Certified correlations of a spin-(1, ½, 1, ½) Heisenberg strip with four sites and one triangle per cell

Each cell n ∈ ℤ has spins aₙ, bₙ, cₙ and dₙ of lengths 1, ½, 1 and ½ (ħ = 1), and

H = Σₙ [aₙ·bₙ + bₙ·cₙ − 1.5 aₙ·cₙ + cₙ·dₙ + dₙ·aₙ₊₁].

Bound the mean of O = aₙ·cₙ, averaged over n, in every ground state, and then other correlations.

Bounds are rounded outwards (lower ones down, upper ones up). Widths come from the printed bounds.

The spectrum of O runs from −2 to 1. A matrix-product state of bond dimension χ = 48 has energy at most U = −4.2977 per cell. A ground state of H is a trial state for H + tΣₙO, so if that operator's energy is at least L(t), then t⟨O⟩ ≥ L(t) − U.

For t = 1, that operator is the sum of the translates of

K = a₁·b₁ + b₁·c₁ − 0.5 a₁·c₁ + c₁·d₁ + d₁·a₂.

The lowest sectors of K begin at −2.495 for total spin 0, −3.066 for 1 and −3.4322 for 2. So ⟨O⟩ ≥ (−3.433 + 4.2977)/1 ≥ 0.864.

Averaged over translations, any state's density matrix on the consecutive sites d₁, a₂, b₂, c₂, d₂, a₃, b₃, c₃, d₃ (written d₁…d₃) has equal marginals on its first and last five spins. Minimizing the energy over all such matrices, at round values of t picked with hindsight from the optimization below, gives:

t | L(t) | ⟨O⟩
−5 | −9.248 | ≤ 0.991
−2 | −6.271 | ≤ 0.987
−1 | −5.286 | ≤ 0.989
0.5 | −3.832 | ≥ 0.931
1 | −3.363 | ≥ 0.934
2 | −2.724 | ≥ 0.786

With t optimized for each side, and shown rounded, the interval closes as follows. Each row rests on separate certificates, which are not printed. At infinite t, H drops out, which leaves a bound on O alone, such as an end of its spectrum. Widths are fractions of the operator's spectral range.

best cluster tried of each length, by L(0) | L(0) | best t (lower, upper) | ⟨O⟩ | width | time
a₁…a₂ | −4.409 | 1.74, −∞ | 0.897 to 1 | 3.4% | 0.4 s
c₁…d₂ | −4.395 | 1.73, −∞ | 0.897 to 1 | 3.4% | 0.08 s
a₁…c₂ | −4.346 | 1.47, −5.6 | 0.910 to 0.995 | 2.8% | 0.2 s
a₁…d₂ | −4.312 | 0.81, −1.8 | 0.936 to 0.987 | 1.7% | 0.5 s
d₁…d₃ | −4.312 | 0.81, −1.7 | 0.936 to 0.987 | 1.7% | 2 s

Without any U, d₁…d₃ allows −2 to 1; with U = −3.49999 (χ = 1), 0.465 to 1; with U = −4.217 (χ = 2), 0.870 to 1; with U = −4.284 (χ = 4), 0.922 to 0.993.

The same method bounds other means. The last two columns, from the density matrix that gives L(0) and from the trial state, are uncertified.

operator | spectral range | proved on d₁…d₃ | width | at L(0) | trial state
aₙ·bₙ | 1.5 | −0.797 to −0.680 | 7.8% | −0.741 | −0.742
aₙ·cₙ | 3 | 0.936 to 0.987 | 1.7% | 0.966 | 0.963
cₙ·dₙ | 1.5 | −0.764 to −0.605 | 11% | −0.690 | −0.685
bₙ·dₙ | 1 | 0.177 to 0.231 | 5.4% | 0.209 | 0.203
cₙ·aₙ₊₁ | 3 | 0.789 to 0.930 | 4.7% | 0.869 | 0.834
aₙ·dₙ | 1.5 | −0.564 to −0.399 | 11% | −0.485 | −0.468
bₙ·aₙ₊₁ | 1.5 | −0.441 to −0.240 | 13% | −0.343 | −0.312
aₙ·aₙ₊₁ | 3 | 0.722 to 0.920 | 6.6% | 0.841 | 0.767
bₙ·bₙ₊₁ | 1 | 0.069 to 0.183 | 11% | 0.131 | 0.115

These averages over n have consequences. The spins aₙ and bₙ are entangled for at least some n, as −0.68 < −0.5, the limit for separable states. The spins cₙ and dₙ are entangled for at least some n, as −0.605 < −0.5.